Cutting a seven-site cluster with 10 bonds into fragments: lower bounds in the attractive Hubbard model

The seven sites have one orbital each, and the 10 bonds are 1–2–…–7, 1–3, 2–4, 2–5 and 2–7. The Hamiltonian is H = −t Σ hᵢⱼ + U Σ nᵢ↑nᵢ↓, where hᵢⱼ = Σσ (c†ᵢσ cⱼσ + h.c.) hops along a bond. Here t = 1 and U = −2, so energies are in units of t.

We bound E₀, the lowest energy of this finite lattice model with four electrons, using interacting pieces of at most six sites.

Bounds are rounded outwards (lower ones down, upper ones up, after a tiny safety margin that can shift even round values). Gaps and percentages come from the printed numbers.

From above, the best determinant found gives −10.129 and a Lanczos vector of spin 0 over 441 determinants gives E₀ ≤ −10.411, with a hopping energy of −8.50. For a lower bound, put xᵢ = nᵢ − 1 and qᵢ = xᵢ²/2. Since Σxᵢ = −3, the on-site terms equal −2Σqᵢ + 3, and any multiple μ(Σxᵢ + 3) can be subtracted. If H is cut into pieces, E₀ is at least the sum of their lowest eigenvalues, each taken over all electron numbers N and spins S (Anderson's bound).

Start with the stars (a site and its neighbours). A piece that lies inside a larger one is dropped. Each term is shared equally among those of the four pieces that contain it. Here μ = −0.6, which leaves a constant of 4.8. Like pieces share a row.

piece | how many | N, S | energy ≥
−(h₁₂ + h₁₃ + h₂₃ + h₃₄) − 0.5(h₂₄ + h₂₅ + h₂₇ + h₄₅) − 2(q₁ + q₃) − (2/3)(q₂ + q₅ + q₇) − q₄ + 0.6(x₁ + x₃) + 0.2(x₂ + x₅ + x₇) + 0.3x₄ | 1 | 2, 0 | −8.781
−0.5(h₂₄ + h₂₅ + h₄₅ + h₅₆) − (2/3)(q₂ + q₅ + q₆) − q₄ + 0.2(x₂ + x₅ + x₆) + 0.3x₄ | 1 | 2, 0 | −3.635
−0.5(h₂₇ + h₆₇) − (2/3)(q₂ + q₆ + q₇) + 0.2(x₂ + x₆ + x₇) | 2 | 2, 0 | −2.252

So E₀ ≥ 4.8 − 8.781 − 3.635 − 2×2.252 = −12.120. The pieces' ground states disagree: ⟨h₂₇⟩ is 0.34 in {1, 2, 3, 4, 5, 7} but 1.36 in {2, 6, 7} (the trial state has 0.41), and ⟨q₇⟩ is 0.302 in {2, 6, 7} but 0.482 in {1, 2, 3, 4, 5, 7} (the trial state has 0.384). Moving a little of a term to the piece where it contributes the higher energy raises the sum.

The next table tunes the shares, then adds a free-electron piece that spans the whole graph (its minimum is −Σ|one-electron levels|), and then lets overlapping pieces trade terms Sᵢ·Sⱼ, xᵢxⱼ and longer hops that cancel in the sum. Each entry has its own tuned μ.

pieces | how many | sites in each | equal | tuned | free piece | trades | gap/hopping energy | seconds
bonds | 10 | 2 | −15.638 | −14.525 | −11.680 | −11.680 | 15% | 1.4
stars | 4 | 3–6 | −11.959 | −10.960 | −10.797 | −10.620 | 2.5% | 6.5
connected triples | 16 | 3 | −14.803 | −13.559 | −11.354 | −10.999 | 6.9% | 4.7
triangles and squares | 4 | 3–4 | −13.428 | −13.331 | −11.238 | −11.157 | 8.8% | 0.8
connected sets of four | 20 | 4 | −13.350 | −11.731 | −11.033 | −10.724 | 3.7% | 16
fused triangles and squares (joined in pairs where they share a bond) | 3 | 4–5 | −11.652 | −11.298 | −10.863 | −10.720 | 3.6% | 1.7

For the stars, the three steps remove 65%, 11% and 11% of the equal shares' gap. The connected triples end above the triangles and squares, although the latter have up to four sites.

Here is a whole certificate on the stars, with the shares from the column “trades” rounded. Here μ = −0.75, which leaves a constant of 5.25. A piece's slack is its mean in the trial state less its bound.

piece | copies | N, S | energy ≥ | slack
−0.88h₁₂ − 0.97h₁₃ + 0.13h₁₄ + 0.11(h₁₅ + h₁₇) − 0.82h₂₃ − 0.8h₂₄ − 0.59h₂₅ − 0.64h₂₇ − 0.81h₃₄ + 0.17h₃₅ + 0.16h₃₇ − 0.4h₄₅ + 0.05h₄₇ + 0.1h₅₇ − 2(q₁ + q₃) − 2.01(q₂ + q₄) + 0.06q₅ + 0.04q₇ + 0.77x₁ + 0.97x₂ + 0.79x₃ + 0.62x₄ + 0.25x₅ + 0.18x₇ − 0.02x₂x₄ + 0.05(x₂x₅ + x₄x₅) + 0.1S₂·S₄ − 0.21S₂·S₅ + 0.08(S₂·S₇ + S₄·S₅) − 0.12S₅·S₇ | 1 | 2, 0 | −9.116 | 0.035
−0.18h₂₅ + 0.07h₂₆ − 0.47h₄₅ + 0.23h₄₆ − 0.65h₅₆ + 0.01q₄ − 2.14q₅ − 0.1q₆ + 0.03x₂ + 0.21x₄ + 0.66x₅ + 0.35x₆ + 0.02x₂x₄ − 0.05(x₂x₅ + x₄x₅) + 0.09x₅x₆ − 0.1S₂·S₄ + 0.21S₂·S₅ − 0.01S₂·S₆ − 0.08S₄·S₅ − 0.41S₅·S₆ | 1 | 4, 0 | −2.370 | 0.046
0.12h₂₆ − 0.2h₂₇ − 0.77h₆₇ + 0.01q₂ − 0.2q₆ − 1.53q₇ + 0.04x₂ + 0.33x₆ + 0.59x₇ + 0.01S₂·S₆ − 0.08S₂·S₇ − 1.33S₆·S₇ | 1 | 3, 1/2 | −1.837 | 0.018
−0.16h₅₆ + 0.01h₅₇ − 0.02h₆₇ + 0.08q₅ − 1.7q₆ − 0.51q₇ + 0.01(x₅ + x₇) − 0.09x₅x₆ + 0.41S₅·S₆ + 0.12S₅·S₇ + 1.33S₆·S₇ | 1 | 0, 0 | −1.176 | 0.079
−0.12h₁₂ − 0.03h₁₃ − 0.13(h₁₄ + h₄₅) − 0.11(h₁₅ + h₁₇ + h₅₇) − 0.18h₂₃ − 0.2h₂₄ − 0.23(h₂₅ + h₄₆) − 0.19(h₂₆ + h₃₄ + h₅₆) − 0.16(h₂₇ + h₃₇) − 0.17h₃₅ − 0.05h₄₇ − 0.21h₆₇ − 0.02x₁ − 0.29x₂ − 0.04x₃ − 0.08x₄ − 0.17x₅ + 0.07x₆ − 0.03x₇ | 1 | free | −1.420 | 0.078

So E₀ ≥ 5.25 − 9.116 − 2.370 − 1.837 − 1.176 − 1.420 = −10.669. The slacks add up to 0.256, which is this certificate's gap up to rounding, and 31% of that lies in the piece on {5, 6, 7}. The best entry in the table of all the cuts gives −10.620 ≤ E₀ ≤ −10.411.